Klein–Gordon levels of a spinless particle in the Deutsch potential, from both sides

In the continuum in three dimensions (ħ = c = 1, unit mass), (E − V)²ψ = (1 − ∇²)ψ with V = −1.5(1 − e^(−r))/r. Bound the lowest positive E for ℓ = 0, ℓ = 1 and ℓ = 2. Errors are relative to the binding energy 1 − E.

Bounds are rounded outwards (lower ones down, upper ones up). Errors come from the printed numbers.

In each sector, and for any φ(r), completing a square gives 1 − ∇² ≥ M = 1 + φ′ + (2ℓ + 2)φ/r − φ². A solution needs (E − V)² ≥ M somewhere, and V ≤ 0, so E ≥ inf L with L = V + √M. From above, a trial energy E < 1 is at or above the level once ⟨(E − V)²⟩ ≥ 1 + ⟨p²⟩ in some state, so any reduced radial function u gives E ≤ ⟨V⟩ + √(1 + ⟨p²⟩ − ⟨V²⟩ + ⟨V⟩²). From a simple start, and with coefficients from convex optimization, each step adds the term that does best and can be rounded and proved in interval arithmetic, with near ties going to the shorter formula. A few of the others, picked by rank, are compared with it, using unrounded and uncertified optima. The tables give L at a few radii, the lower bound's error, and the time to round and prove it. Errors are measured from the middle of a validated node count's interval.

Take ℓ = 0.
1. With φ = 0.7, M = 1.4/r + 0.51 and L ≥ 0.42, tightest at r ≈ 1.3.
2. Adding e^(−r) removes 96% of the error. That gain would be 80% as large with r/√(1 + r²) and 37% with r/(0.01 + r²). With φ = 0.83 − 0.758e^(−r), M = 1.66/r + 0.3111 − 1.516e^(−r)/r + 2.01628e^(−r) − 0.574564e^(−2r) and L ≥ 0.4916, tightest at r ≈ 0.68 and 2.3.
3. Adding r e^(−2r) removes 53% of the error. That gain would be 87% as large with r/(0.5 + r) and 23% with r/√(0.04 + r²). With φ = 0.83 − 0.83e^(−r) + 0.162r e^(−2r), M = 1.66/r + 0.3111 − 1.66e^(−r)/r + 2.2078e^(−r) − 0.2029e^(−2r) − 0.59292r e^(−2r) + 0.26892r e^(−3r) − 0.026244r²e^(−4r) and L ≥ 0.4931, tightest at r ≈ 0.79 and 2.0.
4. Adding r e^(−0.5r) removes 62% of the error. That gain would be 81% as large with r/(1 + r) and 22% with r/(1 + r²). With φ = 0.869 − 0.869e^(−r) + 0.174r e^(−2r) − 0.0406r e^(−0.5r), φ′ + 2φ/r = 1.738/r + 0.869(r − 2)e^(−r)/r + 0.174(3 − 2r)e^(−2r) + 0.0203(r − 6)e^(−0.5r) and L ≥ 0.49391, tightest at r ≈ 0.90 and 2.8.
A node count gives 0.4944065 < E < 0.4944066.
step | L(0.3) | L(0.88) | L(1.7) | L(2.8) | L(5) | error | time
1 | 0.979 | 0.452 | 0.434 | 0.502 | 0.591 | 15% | 20 ms
2 | 0.5149 | 0.4926 | 0.4929 | 0.4926 | 0.5111 | 0.56% | 50 ms
3 | 0.4940 | 0.4932 | 0.4933 | 0.4946 | 0.5117 | 0.26% | 0.1 s
4 | 0.49731 | 0.49391 | 0.49447 | 0.49393 | 0.49750 | 0.098% | 0.3 s
u = r e^(−0.68r) has ⟨p²⟩ = 0.4624, ⟨V⟩ = −4743/6962 ≈ −0.68127 and ⟨V²⟩ = 867/1652 ≈ 0.52482, so the root is about 1.18394 and E ≤ 0.5027 (1.6%). u = r e^(−0.857√(r² + 1.44)) has ⟨p²⟩ ≈ 0.4812435, ⟨V⟩ ≈ −0.7016555 and ⟨V²⟩ ≈ 0.5428984, so the root is about 1.1961043 and E ≤ 0.494449 (0.0084%). The Schrödinger level, near 0.5351 with its rest mass, is too high by about 8.0%.

Take ℓ = 1.
1. With φ = 0.68, M = 2.72/r + 0.5376 and L ≥ 0.724, tightest at r ≈ 2.5.
2. Adding r/(25 + r²) removes 74% of the error. That gain would be 99% as large with r e^(−0.2r). With φ = 0.48 + 2.19r/(25 + r²), M = 1.92/r + 0.7696 + 10.95/(25 + r²) − 2.1024r/(25 + r²) − 9.1761r²/(25 + r²)² and L ≥ 0.7366, tightest at r ≈ 2.0 and 5.3.
3. Adding e^(−r) removes 87% of the error. That gain would be 82% as large with r/√(1 + r²). With φ = 0.65 + 0.44r/(25 + r²) − 0.552e^(−r), M = 2.6/r + 0.5775 + 2.2/(25 + r²) − 0.572r/(25 + r²) − 2.208e^(−r)/r + 1.2696e^(−r) − 1.0736r²/(25 + r²)² + 0.48576r e^(−r)/(25 + r²) − 0.304704e^(−2r) and L ≥ 0.74046, tightest at r ≈ 1.5 and 3.7.
A node count gives 0.74103233 < E < 0.74103234.
step | L(0.9) | L(2) | L(3.3) | L(5.1) | L(8) | error | time
1 | 0.898 | 0.729 | 0.729 | 0.743 | 0.749 | 6.6% | 20 ms
2 | 0.8117 | 0.7366 | 0.7393 | 0.7367 | 0.7450 | 1.7% | 70 ms
3 | 0.74462 | 0.74081 | 0.74052 | 0.74107 | 0.74395 | 0.22% | 0.1 s
u = r² e^(−0.65r) has ⟨p²⟩ = 0.4225, ⟨V⟩ = −122499/279841 ≈ −0.43775 and ⟨V²⟩ ≈ 0.22181, so the root is about 1.17996 and E ≤ 0.7423 (0.49%). u = r² e^(−0.711√(r² + 1.44)) has ⟨p²⟩ ≈ 0.43432811, ⟨V⟩ ≈ −0.44500655 and ⟨V²⟩ ≈ 0.22565976, so the root is about 1.18604350 and E ≤ 0.7410370 (0.0018%).

Take ℓ = 2. As V ≥ −1.5/r, N = ½ + √(6.25 − 2.25) ≈ 2.50000 gives E ≥ N/√(N² + 2.25) ≥ 0.8574 (7.0%).
1. With φ = 0.52, M = 3.12/r + 0.7296 and L ≥ 0.854, tightest at r ≈ 2.8 and ∞.
2. Adding r/(25 + r²) removes 93% of the error. That gain would be 98% as large with r e^(−0.2r). With φ = 0.46 + 0.88r/(25 + r²), M = 2.76/r + 0.7884 + 6.16/(25 + r²) − 0.8096r/(25 + r²) − 2.5344r²/(25 + r²)² and L ≥ 0.86582, tightest at r ≈ 2.9 and 8.2.
A node count gives 0.8667658 < E < 0.8667659.
step | L(2) | L(3.8) | L(6) | L(8.8) | L(10) | error | time
1 | 0.865 | 0.859 | 0.868 | 0.871 | 0.871 | 9.6% | 20 ms
2 | 0.87233 | 0.86684 | 0.86652 | 0.86587 | 0.86622 | 0.71% | 60 ms
u = r³ e^(−0.54r) has ⟨p²⟩ = 0.2916, ⟨V⟩ ≈ −0.2647091 and ⟨V²⟩ ≈ 0.0813407, so the root is about 1.1315168 and E ≤ 0.866808 (0.032%). u = r³ e^(−0.542√(r² + 0.36)) has ⟨p²⟩ ≈ 0.2898146, ⟨V⟩ ≈ −0.2640258 and ⟨V²⟩ ≈ 0.0807788, so the root is about 1.1308163 and E ≤ 0.866791 (0.019%).

Without the node counts, the best bounds above put the steps from one of these levels to the next between 0.2460 and 0.2472, and between 0.1247 and 0.1264.